The best shape of cluster for the spinless t–V model on the simple cubic lattice at n = 1/6

Spinless fermions move on an infinite three-dimensional lattice. The bond vectors, in the lattice basis, are (1,0,0), (0,1,0), (0,0,1). Each site has six bonds.

  H = Σ_bonds [−t T_ij + V n_i n_j],

with T_ij = c†_i c_j + h.c. and n_i = c†_i c_i. Here t = 1 and V = 6. There are n = 1/6 fermions per site, and e is the ground-state energy per site.

Which of these clusters of seven sites gives the highest lower bound on e? Sites are named by position, so 100 is the site at (1,0,0).
  (a) 010 011 012 021 100 101 110
  (b) 010 011 012 020 101 111 121
  (c) 010 011 012 021 100 101 111
  (d) 011 101 110 111 112 121 211
  (e) 010 011 012 020 021 101 111
  (f) 000 001 002 010 100 110 111
  (g) 001 002 010 011 101 102 111
  (h) 000 001 002 010 011 100 101
  (i) 000 001 010 011 100 101 110

Bounds are rounded outwards (lower ones down, upper ones up). Gaps come from the printed numbers.

Averaging a ground state over the lattice's symmetries keeps its energy and gives equivalent terms equal means. So if a cluster operator h has the same total coefficient, for each type of term, as one cell of H − μ Σ n_i, then e − (1/6)μ = ⟨h⟩, which is at least the lowest level λ of h over all sectors of particle number. Each bound has its own best μ, and a cluster's means refer to a mixture of the lowest states of h with the right density. A cell has three bonds, so with the sites numbered as listed, equal weights are:
cluster | bonds | shape | weight of a bond | of a site
(a) | 12 17 23 24 56 57 | tree | 1/2 | 1/7
(b) | 12 14 23 26 56 67 | tree | 1/2 | 1/7
(c) | 12 23 24 27 56 67 | tree | 1/2 | 1/7
(d) | 14 24 34 45 46 47 | star | 1/2 | 1/7
(e) | 12 14 23 25 27 45 67 | 4-ring, three dangling sites | 3/7 | 1/7
(f) | 12 14 15 23 46 56 67 | 4-ring, three dangling sites | 3/7 | 1/7
(g) | 12 14 15 26 34 47 56 57 | two 4-rings, one dangling site | 3/8 | 1/7
(h) | 12 14 16 23 25 27 45 67 | two 4-rings, one dangling site | 3/8 | 1/7
(i) | 12 13 15 24 26 34 37 56 57 | three 4-rings | 1/3 | 1/7

Upper bounds come from trial states. Uncorrelated sites, filled at random, have energy 0.5. A Hartree–Fock state in a tripled cell (densities that differ by up to 0.25 on equivalent sites) gives e ≤ −0.3212. Separate rods holding 13/18 of the bonds, in matrix-product states of bond dimension 50, give e ≤ −0.2854. A gap is the distance from a lower bound to −0.3212, relative to the energy 0.5 + 0.3212 = 0.8212 gained over the uncorrelated sites.

Each bound is at its best μ. N lists the particle numbers in one optimal mixture, with uncertified probabilities.
cluster | equal weights | optimized weights | gap | N | seconds
(a) | −1.0678 | −0.9688 | 79% | 1 (0.83), 2 (0.17) | 0.1
(b) | −1.0910 | −0.9505 | 77% | 1 (0.837), 2 (0.160), others (0.003) | 0.1
(c) | −1.1290 | −0.9519 | 77% | 1 (0.841), 2 (0.155), others (0.004) | 0.1
(d) | −1.1873 | −0.8974 | 70% | 1 (0.97), 6 (0.03) | 0.1
(e) | −1.0432 | −0.9371 | 75% | 1 (0.85), 2 (0.14), 3 (0.01) | 0.1
(f) | −1.0368 | −0.9578 | 78% | 1 (0.83), 2 (0.17) | 0.1
(g) | −0.9749 | −0.9276 | 74% | 1 (0.83), 2 (0.17) | 0.1
(h) | −0.9675 | −0.9040 | 71% | 1 (0.83), 2 (0.17) | <0.1
(i) | −0.9021 | −0.8859 | 69% | 1 (0.83), 2 (0.17) | <0.1

Cluster (i) is best either way. Reweighting helps (d) most, by 0.2899.

The weights of (a), at μ = −4.53, round to
  h = −0.75 T_12 − 0.76 T_17 − 0.51(T_23 + T_24)/2 − 0.36 T_56 − 0.62 T_57 + 3.77 n_1 n_2 + 4.05 n_1 n_7 + 5.11(n_2 n_3 + n_2 n_4)/2 + 1.8 n_5 n_6 + 3.27 n_5 n_7 + 1.25 n_1 + 1.02 n_2 + 0.15(n_3 + n_4)/2 + 0.77 n_5 + 0.21 n_6 + 1.13 n_7.
With 0, 1, 2, … fermions the lowest levels are about 0.00, −0.213, −0.216, −0.01, 0.55, 3.75, 12.09, 22.53. The proved minimum gives e ≥ −0.2156 − 4.53 × 1/6 = −0.9706. A separate certificate, not shown, has less rounded coefficients, and its own minimum over all particle numbers gives −0.9688.

The weights of (d), at μ = −1.47, round to
  h = −3(T_14 + T_24 + T_34 + T_45 + T_46 + T_47)/6 + 18(n_1 n_4 + n_2 n_4 + n_3 n_4 + n_4 n_5 + n_4 n_6 + n_4 n_7)/6 − 0.56(n_1 + n_2 + n_3 + n_5 + n_6 + n_7)/6 + 2.03 n_4.
The levels are about 0.00, −0.653, −0.46, −0.46, −0.51, −0.57, −0.647, 19.47. The proved minimum gives e ≥ −0.6526 − 1.47 × 1/6 = −0.8976. A separate certificate with less rounded coefficients gives −0.8974.

For (i), at μ = −1.16, h is the sum over rows of the coefficient times the average of the operators.
operators | equal share | mean at equal shares (uncertified) | optimized coefficient, rounded
T_ij, total −3:
  T_12, T_13, T_15 | 1/3 | 0.35 | −0.28
  T_24, T_26, T_34, T_37, T_56, T_57 | 2/3 | 0.28 | −2.72
n_i n_j, total 18:
  n_1 n_2, n_1 n_3, n_1 n_5 | 1/3 | 0.001 | 3.61
  n_2 n_4, n_2 n_6, n_3 n_4, n_3 n_7, n_5 n_6, n_5 n_7 | 2/3 | 0.0007 | 14.39
n_i, total 1.16:
  n_1 | 1/7 | 0.20 | −0.45
  n_2, n_3, n_5 | 3/7 | 0.19 | 0.89
  n_4, n_6, n_7 | 3/7 | 0.13 | 0.72
The levels are about 0.00, −0.693, −0.693, −0.48, −0.06, 6.05, 12.38, 19.16. The proved minimum gives e ≥ −0.6935 − 1.16 × 1/6 ≥ −0.8869. A separate certificate with less rounded coefficients gives −0.8859. Equal weights let ⟨n_1⟩ exceed ⟨n_4⟩ by 0.07, and the optimum brings both to about 0.17.

The gap 0.5647 of (i) splits among the terms of H by the difference of their uncertified means:
term | coefficient per site | mean in the bound | in the best trial state | part of the gap
T_ij | −3 | 0.29931 | 0.17686 | 0.3674
n_i n_j | 18 | 0.00067 | 0.01163 | 0.1973

Two shapes can share H, each adding its own λ. Pairing (i) with (a), (b), (c), (d), (e), (f), (g) or (h) gains nothing at this precision.

Result: −0.8859 ≤ e ≤ −0.3212, a gap of 69%. The lower bound comes from the separate certificate for cluster (i).

With V tripled, the optimized bounds become (a) −0.9669, (b) −0.9467, (c) −0.9482, (d) −0.8955, (e) −0.9316, (f) −0.9547, (g) −0.9215, (h) −0.8941 and (i) −0.8756, so the lead is unchanged.